Ground-state bootstrap of a Kerr oscillator and one linear mode with two-photon driving

Bosonic modes a and b have, with no cut-off on the number of quanta,
  H = a†²a² − 4a†a − 0.5(a†² + a²) + 2b†b − (a†b + b†a).
Bound its lowest eigenvalue E₀ on both sides.

Bounds, including derived ones, are rounded outwards (lower ones down, upper ones up). Widths and growth factors come from the printed numbers, and keep two significant digits.

Means are taken in a ground state, averaged over (a, b) → (−a, −b) and complex conjugation, so they are real. The equations of motion are
  [a, H] = 2a†a² − a† − 4a − b
  [b, H] = −a + 2b
Stationarity, ⟨[O, H]⟩ = 0, gives
  O = a²: 4⟨a†a³⟩ − 6⟨a²⟩ − 2⟨a†a⟩ − 2⟨ab⟩ − 1 = 0
  O = a†b: −2⟨a†b†a²⟩ − ⟨a†a⟩ + ⟨ab⟩ + 6⟨b†a⟩ + ⟨b†b⟩ = 0
  O = ab: 2⟨a†a²b⟩ − ⟨a²⟩ − 2⟨ab⟩ − ⟨b†a⟩ − ⟨b²⟩ = 0
  O = b²: −2⟨ab⟩ + 4⟨b²⟩ = 0
No operator lowers the ground energy, so ⟨O†[H, O]⟩ ≥ 0:
  O = a: −2⟨a†²a²⟩ + ⟨a²⟩ + 4⟨a†a⟩ + ⟨b†a⟩ ≥ 0
  O = a†: 2⟨a†²a²⟩ − ⟨a²⟩ − ⟨b†a⟩ − 4 ≥ 0
  O = b: ⟨b†a⟩ − 2⟨b†b⟩ ≥ 0
  O = b†: −⟨b†a⟩ + 2⟨b†b⟩ + 2 ≥ 0
  O = a†a: 2⟨a²⟩ + ⟨b†a⟩ ≥ 0
  O = a†b: 2⟨a†²b†a²b⟩ + ⟨a†b†a²⟩ − ⟨b†a²b⟩ − 2⟨a†b†ab⟩ − ⟨b†²ab⟩ + ⟨b†a⟩ − 6⟨b†b⟩ ≥ 0

For a short certificate, H equals −9.07 + Σ v†Gv, where the positive pivots of G's Gaussian elimination show that it is a sum of squares:
  v = (a², a†a, a†², 1), G = [0.0768, 0.134, 0, −0.583; 0.134, 0.896, −0.134, −2.7529; 0, −0.134, 0.0272, 0.351; −0.583, −2.7529, 0.351, 9.0156], pivots ≈ 0.077, 0.66, 8.4×10⁻⁵, 0.040
    v†Gv = a†²a² − 0.5(a†² + a²) − 4.501a†a + 9.07
  v = (b, a), G = [2, −1; −1, 0.501], pivots ≈ 2.0, 0.0010
    v†Gv = 0.501a†a − (a†b + b†a) + 2b†b
So E₀ ≥ −9.07.

By themselves, squares O†O with O above weight 2 add nothing, since their leading terms can't cancel. They count in the rows that impose both ⟨O†O⟩ ≥ 0 and ⟨O†[H, O]⟩ ≥ 0. The weights are 1 for a and 2 for b. The table has the least and greatest ⟨H⟩ that the constraints allow, for all O up to a weight, from exactly checked semidefinite duals. The width between them is relative to 1.03, the best upper bound's gain over the best coherent state, whose energy is about −7.562.

constraints | free moments | lower | upper | width | seconds
squares only | 9 | −9.026 | none | — | 0.02
both, weight 2 | 9 | −9.026 | −2.781 | 6.1 | 0.06
both, weight 3 | 20 | −8.666 | −7.493 | 1.1 | 0.1
both, weight 4 | 35 | −8.5954 | −8.515 | 0.078 | 0.3
both, weight 5 | 58 | −8.591236 | −8.574 | 0.017 | 1
both, weight 6 | 86 | −8.59120385 | −8.5912024 | 1.4×10⁻⁶ | 7

A trial state with 30 oscillator states a mode gives E₀ ≤ −8.59120384. With constraints left out at weight 5, each bound's distance from the opposite end of the best interval, [−8.59120385, −8.59120384], grows by the factor in brackets:

restriction | lower | upper
O above weight 2 only annihilates | −8.758 (×5200) | −3.424 (×300)
O above weight 2 has at most one creation operator | −8.5944 (×99) | −8.549 (×2.5)
no O above weight 2 mixes modes | −8.614 (×710) | −8.435 (×9.1)
⟨O†[H, O]⟩ ≥ 0 only to weight 4, stationarity kept | −8.59193 (×23) | −8.556 (×2.0)
⟨O†O⟩ only to weight 4 | −8.59137 (×5.2) | −8.572 (×1.1)

With ⟨H⟩ at most the trial state's energy, the constraints bound other means, beside uncertified values.

mean of | certified at weight 5 | an optimum with squares only
a†a | [3.03071, 3.03078] | 3.07
b†b | [0.66800, 0.66808] | 0.77
a†²a² | [7.26425, 7.26453] | 7.03
a†² + a² | [4.55681, 4.55703] | 4.47
a†b + b†a | [2.79014, 2.79031] | 3.07
a†b† + ab | [2.53373, 2.53391] | 2.23
a†b†ab | [1.88066, 1.88089] | not fixed

The best coherent state, rounded to a = 1.7 and b = 0.8, gives E₀ ≤ −7.537. On the Fock states |2, 1⟩, |3, 0⟩, |3, 2⟩, |4, 1⟩, |5, 0⟩,
  H = [−4, −√3, 0, −√3, 0; −√3, −6, 0, 0, −√5; 0, 0, −2, −2√2, 0; −√3, 0, −2√2, −2, −√5; 0, −√5, 0, −√5, 0],
and the vector (0.62, 1, 0.2, 0.43, 0.4) gives E₀ ≤ −7.97. The ratio ⟨a†²a²⟩/⟨a†a⟩² is in [0.7908, 0.7909], so the number distribution is narrower than Poisson's. The covariance of a†a and b†b is negative, in [−0.14415, −0.14362].